Barta's bound for the XXZ model on a 19-site fragment of the honeycomb lattice

For 19 spins 1/2, H = Σ (SᵢˣSⱼˣ + SᵢʸSⱼʸ + 0.5 SᵢᶻSⱼᶻ) over 21 bonds: 1–2, 1–4, 2–5, 3–6, 4–7, 5–6, 5–8, 7–8, 7–10, 8–11, 9–10, 10–12, 11–13, 12–13, 12–14, 13–15, 14–17, 15–16, 15–18, 16–19, 17–18. Bound the lowest energy E with total Sᶻ = 1/2, and the step from E to the lowest energy with Sᶻ = 3/2.

Bounds are rounded outwards (lower ones down, upper ones up) unless marked “about”, and the stars' minima are rounded down. Errors and the step's range come from the printed bounds.

Rotating the sublattice {2,4,6,8,10,13,14,16,18} by π about z (Marshall) makes every exchange element −1/2, so E ≥ min Hψ/ψ for any ψ > 0 on the 92,378 configurations with 9 spins down. If a counts antiparallel bonds, ψ = 1 has Hψ/ψ = 2.625 − 0.75a. As a is at most 21 and averages 21×2×9×10/(19×18) = 210/19, −13.125 ≤ E ≤ −5.664.

Take ψ = tᵃ with t = 1.27. Exchanging an antiparallel bond's spins adds −½t^(the change in a) to the diagonal energy. The worst configuration at each a:
a | configurations | down spins of the worst | Hψ/ψ
21 | 1 | {2,4,6,8,10,13,14,16,18} | −2.625 − ½(2t⁻¹ + 5t⁻² + 8t⁻³ + 6t⁻⁴) ≥ −8.069
20 | 5 | {2,3,4,8,10,13,14,16,18} | −2.375 − ½(t + 2t⁻¹ + 6t⁻² + 6t⁻³ + 5t⁻⁴) ≥ −8.083
19 | 25 | {2,4,6,8,9,13,14,16,18} | −2.125 − ½(t² + 4t⁻¹ + 6t⁻² + 6t⁻³ + 2t⁻⁴) ≥ −8.216
18 | 129 | {2,4,6,8,9,12,13,16,17} | −1.875 − ½(4 + 6t⁻¹ + 4t⁻² + 3t⁻³ + t⁻⁴) ≥ −8.402
17 | 453 | {1,3,5,8,10,12,15,17,19} | −1.625 − ½(t + 5 + 5t⁻¹ + 4t⁻² + 2t⁻³) ≥ −8.457
16 | 1395 | {1,3,5,8,10,12,15,16,17} | −1.375 − ½(2t + 6 + 5t⁻¹ + 3t⁻²) ≥ −8.544
15 | 3595 | {1,3,5,8,10,12,14,16,18} | −1.125 − ½(t⁴ + t + 5 + 6t⁻¹ + 2t⁻²) ≥ −8.543
14 | 7122 | {1,3,7,8,9,11,14,16,18} | −0.875 − ½(t⁴ + t³ + 2t + 3 + 4t⁻¹ + 3t⁻²) ≥ −8.475
13 | 11,306 | {2,3,7,8,10,14,15,16,18} | −0.625 − ½(t⁴ + t³ + 3t + 5 + 2t⁻¹ + t⁻²) ≥ −8.453
12 | 14,767 | {1,3,7,8,9,11,14,16,17} | −0.375 − ½(t⁴ + 2t³ + t² + 2t + 3 + 2t⁻¹ + t⁻²) ≥ −8.398
11 | 16,175 | {1,2,3,10,11,12,13,17,19} | −0.125 − ½(t⁴ + 2t³ + 2t² + 3t + 2 + t⁻²) ≥ −8.303
10 | 14,580 | {2,4,5,6,12…16} | 0.125 − ½(2t⁴ + 2t³ + t² + 3t + 1 + t⁻²) ≥ −8.047
9 | 11,054 | {1,2,5,6,10,12,13,15,18} | 0.375 − ½(t⁴ + 3t³ + 3t² + t + 1) ≥ −7.553
8 | 6825 | {2,5,6,9,10,12,13,15,18} | 0.625 − ½(2t⁴ + 3t³ + 2t² + t) ≥ −7.297
7 | 3289 | {1,3,4,6,11,12,13,14,17} | 0.875 − ½(2t⁴ + 3t³ + 2t²) ≥ −6.412
6 | 1239 | {1,2,5,8,11,12,13,14,17} | 1.125 − ½(3t⁴ + t³ + 2t²) ≥ −5.415
5 | 342 | {3,5,6,8,11,12,13,14,17} | 1.375 − ½(3t⁴ + t³ + t²) ≥ −4.358
4 | 62 | {3,5,6,8,11,13,15,16,19} | 1.625 − ½(2t⁴ + 2t³) ≥ −3.025
3 | 12 | {1,2,4,5,7…11} | 1.875 − ½(t⁴ + 2t³) ≥ −1.475
2 | 2 | {1…8,11} | 2.125 − ½(t⁴ + t³) ≥ −0.200
So E ≥ −8.544. Raising t worsens the row a = 15, and lowering it a = 16. Numerically, those values of a hold 20% and 18% of the true state's weight.

For comparison, a star of d bonds with Sᶻ = m has its lowest level at −Δ/4 − ½√((d+1)²/4 + (Δ² − 1)m²) if |m| ≤ (d − 1)/2, where Δ = 0.5 is the zz coupling. Its polarized states, at Δd/4, lie higher. H is the sum of the stars of 2 and 3 bonds around {2,4,6,8,10,13,14,16,18}, with the minima −0.125 − ½√(1.5² − 0.75×0.5²) and −0.125 − 4/4, so E ≥ −6×0.844 − 3×1.125 = −8.439.

The eigenvector certifies −7.48776 ≤ E ≤ −7.48775. Barta's and Rayleigh's bounds, each optimized, with parameters counted after symmetry and errors relative to that upper end:
  tᵃ (1 parameter, 0.2 s): −8.544 (14%) and −7.054 (5.8%)
  a factor per bond and site (21 parameters, 0.8 s): −8.169 (9.1%) and −7.258 (3.1%)
  + pairs at distance 2 (37 parameters, 2 s): −7.955 (6.2%) and −7.387 (1.3%)
  + all pairs (90 parameters, 13 s): −7.745 (3.4%) and −7.469 (0.25%)
Rayleigh's best t is about 1.425, and at its unrounded value Barta's bound is about −10.8.

With 8 spins down, such functions give [−7.457, −7.16]. So by them alone the step lies between −7.457 + 7.469 = 0.012 and −7.16 + 7.745 = 0.585. That sector's eigenvector certifies [−7.17662, −7.17661], and the two eigenvectors narrow the difference to [0.31113, 0.31115].